Density-matrix bounds for H₂CNSH as it twists about N–S, (6e, 5o)

The model geometry is planar Cs, with these bond lengths in Å: C–N 1.27; N–S 1.70; C–H1 1.10; C–H2 1.09; S–H3 1.34. Angles: S–N–C 118°, H1–C–N 125°, H2–C–N 117°, H3–S–N 95°. Dihedrals: S–N–C–H1 0°, H3–S–N–C 180°. From there the two halves turn rigidly about N–S, until the dihedral C–N–S–H3 is θ = 0°, 30°, 60°, 90°, 120°, 150° and 180°. At each point H is the Coulomb Hamiltonian of 6 electrons in the 5 natural orbitals of a singlet CASSCF/cc-pVDZ solution, with 13 inner orbitals kept full. This finite model is defined by its integrals in double precision, and its lower bounds say nothing about the continuum.

Orbitals at 180° (main atomic weights):
1: on N; N 2s 53%, N 2p 32%
2: σ(N–S); N 2p 49%, S 3p 42%
3: π(C–N); N 2p 53%, C 2p 46%
4: π*(C–N); C 2p 52%, N 2p 44%
5: σ*(N–S); S 3p 46%, N 2p 32%

E(θ) is H's lowest singlet eigenvalue, in millihartree (mEh) from −491.551 hartree. The correlation energy will mean its depth below the restricted Hartree–Fock solution of H that is reached from Φ, the closed-shell determinant of these orbitals with most weight in that state. How do the lower bounds hold up along this path, and do MP2 or coupled cluster fall below them?

Energy bounds are rounded outwards (lower ones down, upper ones up), and MP2, CCSD and CCSD(T) energies towards E. The bounds' gaps, and the percentages that follow, come from the printed numbers.

⟨H⟩ is linear in the one- and two-electron density matrices (the moments), so its minimum under conditions that every state obeys is a lower bound, here certified in interval arithmetic. The minimizing moments are called the optimum. With annihilators a, occupations n = a†a and their total N, ⟨B†B⟩ ≥ 0 for any linear combination B of monomials aa (D), a†a† (Q) or a†a (G). For aaa (T1) or a†aa (T2), the three-electron terms cancel in ⟨B†B + BB†⟩ ≥ 0. The moments are spin-invariant, and obey the sum rules ⟨X(N − 6)⟩ = ⟨XS_z⟩ = 0 for X = 1 or a†a.

Full CI gives the trial state Ψ, which is numerically exact, so the gaps below are the lower bounds' own slack.
θ | natural occupations | weight of Φ | correlation energy | E ≤
0° | 2.00 1.97 1.92 0.08 0.03 | 0.95 | 61.5 | −57.561
30° | 2.00 1.97 1.92 0.08 0.03 | 0.94 | 61.6 | −55.519
60° | 2.00 1.97 1.92 0.08 0.03 | 0.95 | 61.4 | −51.976
90° | 2.00 1.97 1.92 0.08 0.03 | 0.95 | 61.0 | −51.675
120° | 2.00 1.97 1.92 0.08 0.03 | 0.95 | 61.1 | −55.361
150° | 2.00 1.97 1.92 0.08 0.03 | 0.95 | 61.4 | −59.565
180° | 2.00 1.97 1.92 0.08 0.03 | 0.94 | 61.6 | −61.269

Lower bounds, with each gap as a share of the correlation energy:
θ | DQ | DQG | DQG+T1 | DQG+T1+T2
0° | −145.5 (143%) | −60.07 (4.1%) | −58.321 (1.2%) | −57.647 (0.14%)
30° | −143.7 (143%) | −58.03 (4.1%) | −56.280 (1.2%) | −55.603 (0.14%)
60° | −141.0 (145%) | −54.49 (4.1%) | −52.744 (1.3%) | −52.062 (0.14%)
90° | −141.7 (148%) | −54.18 (4.1%) | −52.448 (1.3%) | −51.765 (0.15%)
120° | −145.6 (148%) | −57.86 (4.1%) | −56.135 (1.3%) | −55.451 (0.15%)
150° | −149.4 (146%) | −62.06 (4.1%) | −60.339 (1.3%) | −59.654 (0.14%)
180° | −150.9 (146%) | −63.75 (4.0%) | −62.048 (1.3%) | −61.361 (0.15%)
mean seconds | 0.04 | 0.07 | 0.1 | 0.5

Next is the DQG optimum, uncertified. An eigenvalue is the least value of a condition's mean square over B with coefficients of norm 1 (– if above −10⁻⁵).
θ | DQG gap | largest difference from Ψ's occupations | T1 eigenvalue | T2 eigenvalue | gap closed by T1
0° | 2.509 | 0.0045 | −0.0032 | −0.0061 | 70%
30° | 2.511 | 0.0045 | −0.0032 | −0.0061 | 70%
60° | 2.514 | 0.0045 | −0.0033 | −0.0062 | 69%
90° | 2.505 | 0.0045 | −0.0033 | −0.0062 | 69%
120° | 2.499 | 0.0045 | −0.0033 | −0.0062 | 69%
150° | 2.495 | 0.0045 | −0.0033 | −0.0062 | 69%
180° | 2.481 | 0.0045 | −0.0033 | −0.0063 | 69%

At 60°, where the DQG gap is largest in mEh, Ψ has the leading weights |22200⟩ 0.945, |22020⟩ 0.036, |20202⟩ 0.011 (digits are occupations of that point's natural orbitals, in order). The DQG optimum violates T2, for example on orbitals 2 [σ(N–S)], 3 [π(C–N)], 4 [π*(C–N)] and 5 [σ*(N–S)]. Take B₁ = a†₅↓a₅↑a₄↑ and B₂ = a†₃↓a₅↑a₂↑ (braces are anticommutators).
rounded mean of | Ψ | DQG
{B₁†, B₁} = n₄↑n₅↑(1−n₅↓) + (1−n₄↑)(1−n₅↑)n₅↓ = n₅↓ + n₄↑n₅↑ − n₄↑n₅↓ − n₅↑n₅↓ | 0.0011 | 0.0008
{B₂†, B₂} = n₂↑(1−n₃↓)n₅↑ + (1−n₂↑)n₃↓(1−n₅↑) | 0.0002 | −0.0004
{B₁†, B₂} = [n₅↑ + (1−n₅↑)]a†₃↓a†₄↑a₅↓a₂↑ = a†₃↓a†₄↑a₅↓a₂↑ | −0.0003 | −0.0016
The last column's −0.0004 for B₂ is already impossible, and the cross term makes it worse. For B = B₁ + B₂, ⟨B†B + BB†⟩ = 0.0008 − 0.0004 − 2×0.0016 = −0.0028, against 0.0007 in Ψ. Alone, this 2×2 block gives E ≥ −54.41, closing 3.2% of the gap.

That optimum also violates T1, for example on orbitals 2 [σ(N–S)], 3 [π(C–N)], 4 [π*(C–N)] and 5 [σ*(N–S)]. Take B₁ = a₅↓a₅↑a₃↑ and B₂ = a₅↑a₄↓a₂↑.
rounded mean of | Ψ | DQG
{B₁†, B₁} = n₃↑n₅↑n₅↓ + (1−n₃↑)(1−n₅↑)(1−n₅↓) = 1 − n₃↑ − n₅↑ − n₅↓ + n₃↑n₅↑ + n₃↑n₅↓ + n₅↑n₅↓ | 0.0473 | 0.0478
{B₂†, B₂} = n₂↑n₄↓n₅↑ + (1−n₂↑)(1−n₄↓)(1−n₅↑) | 0.0008 | 0.0003
{B₁†, B₂} = −[n₅↑ + (1−n₅↑)]a†₃↑a†₅↓a₄↓a₂↑ = −a†₃↑a†₅↓a₄↓a₂↑ | −0.0053 | −0.0083
In the last column the cross term's size exceeds the Cauchy–Schwarz limit √(0.0478×0.0003) = 0.0038. For B = B₁ + 4B₂, ⟨B†B + BB†⟩ = 0.0478 + 16×0.0003 − 8×0.0083 = −0.0138, against 0.0177 in Ψ. Alone, this 2×2 block gives E ≥ −54.42, closing 2.8% of the gap.

At 90°, Ψ has the leading weights |22200⟩ 0.946, |22020⟩ 0.035, |20202⟩ 0.011. The DQG optimum violates T2, for example on orbitals 2 [σ(N–S)], 3 [π(C–N)], 4 [π*(C–N)] and 5 [σ*(N–S)]. Take B₁ = a†₅↓a₅↑a₄↑ and B₂ = a†₃↓a₅↑a₂↑.
rounded mean of | Ψ | DQG
{B₁†, B₁} = n₄↑n₅↑(1−n₅↓) + (1−n₄↑)(1−n₅↑)n₅↓ = n₅↓ + n₄↑n₅↑ − n₄↑n₅↓ − n₅↑n₅↓ | 0.0011 | 0.0009
{B₂†, B₂} = n₂↑(1−n₃↓)n₅↑ + (1−n₂↑)n₃↓(1−n₅↑) | 0.0002 | −0.0004
{B₁†, B₂} = [n₅↑ + (1−n₅↑)]a†₃↓a†₄↑a₅↓a₂↑ = a†₃↓a†₄↑a₅↓a₂↑ | −0.0003 | −0.0017
The last column's −0.0004 for B₂ is already impossible, and the cross term makes it worse. For B = B₁ + B₂, ⟨B†B + BB†⟩ = 0.0009 − 0.0004 − 2×0.0017 = −0.0029, against 0.0007 in Ψ. Alone, this 2×2 block, the better of two tried, gives E ≥ −54.10, closing 3.2% of the gap.

At 180°, Ψ has the leading weights |22200⟩ 0.945, |22020⟩ 0.036, |20202⟩ 0.011. The DQG optimum violates T1, for example on orbitals 2 [σ(N–S)], 3 [π(C–N)], 4 [π*(C–N)] and 5 [σ*(N–S)]. Take B₁ = a₅↓a₅↑a₃↑ and B₂ = a₅↑a₄↓a₂↑.
rounded mean of | Ψ | DQG
{B₁†, B₁} = n₃↑n₅↑n₅↓ + (1−n₃↑)(1−n₅↑)(1−n₅↓) = 1 − n₃↑ − n₅↑ − n₅↓ + n₃↑n₅↑ + n₃↑n₅↓ + n₅↑n₅↓ | 0.0479 | 0.0481
{B₂†, B₂} = n₂↑n₄↓n₅↑ + (1−n₂↑)(1−n₄↓)(1−n₅↑) | 0.0008 | 0.0003
{B₁†, B₂} = −[n₅↑ + (1−n₅↑)]a†₃↑a†₅↓a₄↓a₂↑ = −a†₃↑a†₅↓a₄↓a₂↑ | −0.0052 | −0.0084
In the last column the cross term's size exceeds the Cauchy–Schwarz limit √(0.0481×0.0003) = 0.0038. For B = B₁ + 4B₂, ⟨B†B + BB†⟩ = 0.0481 + 16×0.0003 − 8×0.0084 = −0.0143, against 0.0191 in Ψ. Alone, this 2×2 block gives E ≥ −63.67, closing 3.2% of the gap.

MP2, CCSD (iterated from the CISD amplitudes) and CCSD(T) are floating-point values for the same H, on the restricted Hartree–Fock solution that Φ relaxes to.
θ | HOMO–LUMO gap (hartree) | MP2 | CCSD | CCSD(T)
0° | 0.70 | −38.4 | −57.36 | −57.430
30° | 0.70 | −36.3 | −55.320 | −55.386
60° | 0.70 | −32.9 | −51.780 | −51.841
90° | 0.71 | −33.0 | −51.47 | −51.538
120° | 0.71 | −36.6 | −55.16 | −55.223
150° | 0.70 | −40.6 | −59.36 | −59.428
180° | 0.70 | −42.1 | −61.06 | −61.132
All the values shown lie above the upper bounds, and so above E.

One point's lower bound and another's upper bound enclose E(90°) − E(180°), which the trial energies put at 9.594.
conditions | at least | at most | width over that
DQG | −54.18 − (−61.269) = 7.089 | −51.675 − (−63.75) = 12.075 | 52%
DQG+T1 | −52.448 − (−61.269) = 8.821 | −51.675 − (−62.048) = 10.373 | 16%
DQG+T1+T2 | −51.765 − (−61.269) = 9.504 | −51.675 − (−61.361) = 9.686 | 1.9%
DQG+T1 proves that 180° is the lowest of these points in this orbital space, whereas DQG cannot rule out 150°.